Exactly solvable pieces for the SU(4) Heisenberg model on the doubled diamond lattice, J = (1, 1/3)

SU(4) spins, each with four colours, sit on the infinite doubled diamond lattice (two copies, or layers, joined site by site). Its 3D cell has four sites (A1 to A4), and A4(1,0,0) is A4 shifted by (1,0,0) cells. Each cell's ten bonds form two symmetry classes:
class 1, J₁ = 1: A1–A4, A1–A4(1,0,0), A1–A4(0,1,0), A1–A4(0,0,−1), A2–A3, A2–A3(1,0,0), A2–A3(0,1,0), A2–A3(0,0,−1) (in a layer, making separate nets)
class 2, J₂ = 1/3: A1–A2, A3–A4 (rungs, making dimers)
H = Σ J Pᵢⱼ counts each bond once, and Pᵢⱼ swaps two sites' colours. Bound the ground-state energy per site, e.

Decimal bounds are rounded outwards (lower ones down, upper ones up). Gaps and percentages come from the printed numbers.

Let pₖ be the mean of ⟨P⟩ over class k. The classes have 2 and 1/2 bonds per site, so e = 2p₁ + (1/6)p₂. An operator inequality on a small piece, averaged over its symmetry copies, constrains p₁ and p₂ in any state. Minimizing e under such constraints gives a lower bound. A piece's sites are numbered as listed. The sum C of all swaps within a set equals Σ (column − row) over the boxes of its Young diagram, which has at most four rows, and subsets' diagrams combine by the Littlewood–Richardson rule. Diagrams are given by row lengths, in the order of the C terms.

Single bonds allow −1 ≤ p₁, p₂ ≤ 1, so e ≥ −13/6, with the optimum p = (−1, −1).

Stars.
(a) On the four-arm star {A1, A4, A4(1,0,0), A4(0,1,0), A4(0,0,−1)}, P₁₂+P₁₃+P₁₄+P₁₅ = C(1…5) − C(2…5) has minimum −3, at [2,1³] [2,1,1] (C = −5, −2), and next −2, for example at [2,2,1] [2,2] (C = −2, 0). Its four bonds of class 1 give 4p₁ ≥ −3, which the last optimum's −4 violates.
(b) On the five-arm star {A1, A2, A4, A4(1,0,0), A4(0,1,0), A4(0,0,−1)}, P₁₂+P₁₃+P₁₄+P₁₅+P₁₆ = C(1…6) − C(2…6) has minimum −3, at [2,2,1,1] [2,2,1] (C = −5, −2) and [3,1³] [3,1,1] (C = −3, 0), and next −2, for example at [3,2,1] [3,2] (C = 0, 2). Its bonds 1–3, 1–4, 1–5, 1–6 (class 1) and 1–2 (class 2) give 4p₁ + p₂ ≥ −3, which the last optimum's −5 violates.
By (a) and (b), e = (1/3)(4p₁) + (1/6)(4p₁ + p₂) ≥ −1 − 1/2 = −3/2, now at p = (−3/4, 0).

Complete multipartite pieces gain nothing, as p = (−3/4, 0) still satisfies the one inequality kept for these pieces: 2p₁ + 2p₂ ≥ −4, from equal weights on the square {A1, A3, A2, A4} (opposite corners first).

Trial states give upper bounds.
A group of n sites, antisymmetrized in n colours, has P = −1 inside. Between groups of n and m sites with s colours in common, ⟨P⟩ = s/(nm).
Colour {A1, A4(0,0,−1), A1(0,−1,−1)} with 1,2,3, {A2, A3(1,0,0), A2(1,0,1)} with 1,3,4, {A4, A1(0,−1,0), A4(0,−1,−1)} with 2,3,4 and {A3(0,0,1), A2(0,0,2), A3(0,0,2)} with 1,2,4, and repeat by (1,0,0), (1,−1,1) and (0,1,2). Then p₁ = (8 × (−1) + 14 × 2/9 + 2 × 1/3)/24 = −19/108 and p₂ = 2/9, so e ≤ −17/54 < −0.3148.
Colour {A1, A4(1,0,0), A4(0,0,−1), A1(−1,0,−1)} with 1,2,3,4 and {A2, A3, A2(0,0,−1), A3(0,0,−1)} with 1,2,3,4, and repeat by (1,0,0), (0,1,2) and (0,1,0). Then p₁ = (6 × (−1) + 10 × 1/4)/16 = −7/32 and p₂ = 1/4, so e ≤ −19/48 < −0.3958.
Random colours have e = 13/24, and the second state gains 15/16 on that.

Each row keeps the pieces above it, except in the last column. Gaps run from the exact fractions above to the −19/48 of the second state, relative to that gain.
pieces added | inequalities kept for these pieces (the strongest for each left side) | e ≥ | gap | e ≥ from these and single bonds
single bonds | 4 | −2.1667 | 189% | −2.1667
stars | 5 | −1.5000 | 118% | −1.5000
complete multipartite pieces | 1 | −1.5000 | 118% | −2.1667
Of the inequalities kept in all rows together, three aren't printed above, as no bound in the table needs them.

So −1.5000 ≤ e ≤ −0.3958. The second state leaves slack 17/8 in (a) and 19/8 in (b). Multiplied by 1/3 and 1/6, that is 64% and 36% of the gap of 53/48. With e ≤ −19/48, single bonds and the lettered inequalities force −0.750 ≤ p₁ ≤ −0.114. Separable pairs have p₁ ≥ 0, so there are entangled bonds in class 1.

Varying J₂ alone needs no new inequality. The bound is then a broken line:
J₂ | optimal p | e ≥
0 to 1 | (−3/4, 0) | −3/2
1 to 2 | (−1/2, −1) | −1 − (1/2)J₂